6 + 5 unequal charges on the sphere S² with the logarithmic repulsion −ln r

11 classical particles lie on the unit sphere in ℝ³: 6 of kind A with charge q = 1 and 5 of kind B with charge q = 10. A pair at chord distance r has the energy qq′ times −ln r. Enclose the lowest total energy E₀.

Bounds are rounded outwards (lower ones down, upper ones up). Unless stated otherwise, gaps come from the printed bounds.

With t = x·y = 1 − r²/2, two unit charges have f(t) = −½ ln(2 − 2t). The zonal polynomials of S² are P₁ = t, P₂ = (3t² − 1)/2, P₃ = (5t³ − 3t)/2, P₄ = (35t⁴ − 30t² + 3)/8, … By the addition theorem, Σ_ij z_i z_j P_k(t_ij) ≥ 0 for any weights z.

First take z = q. Then any h = Σ c_k P_k ≤ f with c₁, c₂, … ≥ 0 gives E₀ ≥ [3136c₀ − 506h(1)]/2, as Σq = 56 and Σq² = 506. That is the Delsarte–Yudin problem for M = 1568/253 ≈ 6.198 equal particles. If their low multipoles vanished, a particle's partners would have Σ t^j = M⟨t^j⟩ − 1, with the uniform average ⟨t^j⟩, that is −1, 1.0659, −1, 0.2395, … The best h of degree m touches f at the nodes t of their Gauss or Radau rule, with weights w, and proves 253 Σ w f. The table uses the unrounded t and w.
m | t (w) | f(t) | lower bound
1 | −0.192 (5.2) | −0.4346 | −571.5
2 | −1 (1.06), 0.016 (4.13) | −0.6931, −0.3387 | −540.9
3 | −0.942 (1.2), 0.032 (4) | −0.6784, −0.3304 | −539.9

A single h touches f at the same t for all pairs, whatever their charges. Instead give pairs of the kinds a and b their own h_ab = c_ab + Σ G_k[a, b] P_k ≤ f. If the matrices G_k are positive semidefinite, each multipole term T_k = ½ Σ_ij q_i q_j G_k[a_i, a_j] P_k(t_ij) is nonnegative, and E is a constant plus Σ_pairs qq′(f − h_ab) + Σ T_k. A certificate of degree 4, checked in interval arithmetic, is
h_AA = −0.25687 + 0.6913 P₁ + 0.3438 P₂ + 0.2654 P₃ + 0.0798 P₄
h_AB = −0.25362 + 0.5916 P₁ + 0.1977 P₂ + 0.0529 P₃ + 0.0022 P₄
h_BB = −0.29009 + 0.5063 P₁ + 0.1137 P₂ + 0.0106 P₃ + 0.0001 P₄
The G_k pass an exact positivity test, with determinants 1.5×10⁻⁵, 4.8×10⁻⁶, 1.5×10⁻⁵, 3.1×10⁻⁶. The constant is qq′c_ab for each pair, less ½q² Σ_k G_k[a, a] for each particle:
E₀ ≥ 15 × (−0.25687) + 300 × (−0.25362) + 1000 × (−0.29009) − 3 × 1.3803 − 250 × 0.6307 = −531.84495.

Semidefinite programs give the best certificates. The middle columns are the dual optimum's nearest shell with at least 0.05 partners, as t (partners), and are uncertified.
degree | A around A | A around B | B around B | lower bound | seconds
1 | 0.131 (5) | −0.04 (6) | −0.243 (4) | −569.3 | 0.08
2 | 0.51 (5) | 0.263 (4.36) | −0.087 (3.35) | −536.95 | 0.1
4 | 0.818 (3.52) | 0.333 (3.71) | −0.073 (3.29) | −531.80 | 0.2
5 | 0.836 (3.07) | 0.372 (3.41) | −0.072 (3.27) | −531.15 | 0.2
9 | 0.871 (0.95) | 0.456 (3.12) | −0.09 (3.29) | −530.484 | 0.4
16 | 0.87 (0.97) | 0.457 (3.1) | −0.09 (3.29) | −530.481 | 0.8

The best of 800 numerical descents (point group Cs) has its nearest pairs in these ranges (up to four in a row).
pairs | t (partners) | energy of all such pairs
A around A | 0.9 to 0.84 (3), 0.76 (0.33), 0.67 to 0.66 (1), 0.56 (0.67) | 7.4593
A around B | 0.48 to 0.41 (1.4), 0.29 (0.4), 0.21 (0.2), 0.08 to 0.07 (0.8) | −106.6158
B around B | 0.01 (1.6), −0.08 to −0.1 (1.6), −0.98 to −0.99 (0.8) | −430.3727
So −530.481 ≤ E₀ ≤ −529.529. Relative to the correlation energy (the 275.5 saved over random positions), the gap is 3.8% with a single h of degree 3, and with matrices 14% at degree 1, 2.7% at 2, 0.82% at 4, 0.59% at 5, 0.35% at 9 and 0.35% at 16.

From unrounded values, the last gap comes from T₆ (32%), T₅ (20%), f − h on BB pairs (16%), T₂ (10%) and other terms, each no larger (22% in all). In the degree-16 certificate, the top eigenvectors of G₁, G₂, …, times the charges, weight a B 8.28, 5.34, 1.97, −0.001, −1.85, −1.97, −0.47 times as much as an A, against the charge ratio 10.